Ising square-lattice fragment of seven spins with a mode that reaches three spins

With Pauli matrices X, Y, Z, and no cut-off on the quanta, whose energy is the unit,
H = h + a†a + gV(a + a†), g = 0.6,
h = 0.5(X₁ + X₂ + X₃ + X₄ + X₅ + X₆ + X₇) + 0.5(Z₁Z₂ + Z₂Z₃ + Z₂Z₇ + Z₃Z₄ + Z₄Z₅ + Z₄Z₇ + Z₅Z₆ + Z₆Z₇),
V = Z₃ + Z₅ + Z₆.
Enclose the lowest energy E.

Bounds are rounded outwards (lower ones down, upper ones up). Gaps come from the printed numbers.

h has the lowest level −4.889. With |A|² = A†A, dropping |a + gV|² leaves h − 0.36V² ≥ −6.258, where
V² = 3 + 2(Z₃Z₅ + Z₃Z₆ + Z₅Z₆).
The bound ignores the commutators
C = [h, V] = −i(Y₃ + Y₅ + Y₆),
D = [V, C] = −2(X₃ + X₅ + X₆),
C†C = 3 + 2(Y₃Y₅ + Y₃Y₆ + Y₅Y₆).

Eigenstates have ⟨[H, Va]⟩ = ⟨(C − V)a − gV²⟩ = 0. Adding cg times this and its adjoint turns the square into |a + g(1 − c)V − gcC|², and leaves h − g²[(1 + c²)V² − c(1 − c)D + c²C†C]. Its lowest level, a lower bound on E for any c, is at least −6.231 at c = 0.03, −6.218 at 0.05, −6.204 at 0.1, −6.216 at 0.15 and −6.256 at 0.2 (near the best of eleven values tried, 40 ms in all). For c = 0.1 the operator is
h − 0.3636V² + 0.0324D − 0.0036C†C = −1.1016 + 0.5(X₁ + X₂ + X₄ + X₇) + 0.4352(X₃ + X₅ + X₆) + 0.5(Z₁Z₂ + Z₂Z₃ + Z₂Z₇ + Z₃Z₄ + Z₄Z₅ + Z₄Z₇ + Z₆Z₇) − 0.0072(Y₃Y₅ + Y₃Y₆ + Y₅Y₆) − 0.7272(Z₃Z₅ + Z₃Z₆) − 0.2272Z₅Z₆.

The adiabatic bound works with the coordinate q = (a + a†)/2 instead. The zero-point energy of an oscillator of frequency κ gives a†a ≥ (1 − κ²)q² − (1 − κ)/2, and what is left can be minimized at each q. The lowest level of h + 1.2qV is concave in q, so it lies above its chords, and its slope is at most 3.6 in size. At q = 0, ±0.4, …, ±2.4 it is at least −4.89, −5.363, −6.127, −7.286, −8.62, −10.008, −11.416. With κ = 0.1 the worst piece is −3.068 − 3.47q + 0.99q² − 0.45, at q ≈ 1.753, so E ≥ −6.559. A finer and wider grid gives −6.555 at κ = 0.1, and a coherent state at q = 1.7 gives E ≤ −6.073.

Ritz gives −5.216 with 1 quantum, −5.437 with 2, −5.830 with 4, −6.090 with 8 and −6.1049087 with 16. From below, E ≥ x if every 128×128 pivot Fₙ = h + n − x − (n + 1)g²VFₙ₊₁⁻¹V is positive, where a completed square shows Fₙ ≥ n/2 for large n. With that and Ritz at 26 quanta, E is in [−6.1049091, −6.1049090] (0.4 s). Relative to the shift from h's level (≈ 1.22) the gaps are 13% (square), 8.1% (commutator) and 37% (adiabatic).

uncertified means | h | V² | D | C†C
lowest level at c = 0 | −3.62 | 7.33 | 2.94 | 2.23
at c = 0.1 | −3.48 | 7.70 | 2.56 | 2.34
Ritz state, with ⟨a†a⟩ ≈ 2.8 | −3.20 | 8.23 | 1.79 | 3.03

As g varies, with the lower bounds on the left:
g | square | commutator (c) | adiabatic (κ) | E | coherent state
0.15 | −4.925 | −4.918 (0.2) | −5.010 (0.85) | [−4.912, −4.911] | −4.890
0.3 | −5.047 | −5.014 (0.2) | −5.189 (0.65) | [−4.988, −4.987] | −4.942
0.45 | −5.357 | −5.280 (0.2) | −5.459 (0.35) | [−5.189, −5.188] | −5.078
0.6 | −6.258 | −6.204 (0.1) | −6.555 (0.1) | [−6.105, −6.104] | −6.073
0.9 | −10.056 | −10.041 (0.03) | −10.501 (0.05) | [−10.011, −10.010] | −10.007
1.2 | −15.667 | −15.659 (0.02) | −16.143 (0) | [−15.644, −15.643] | −15.633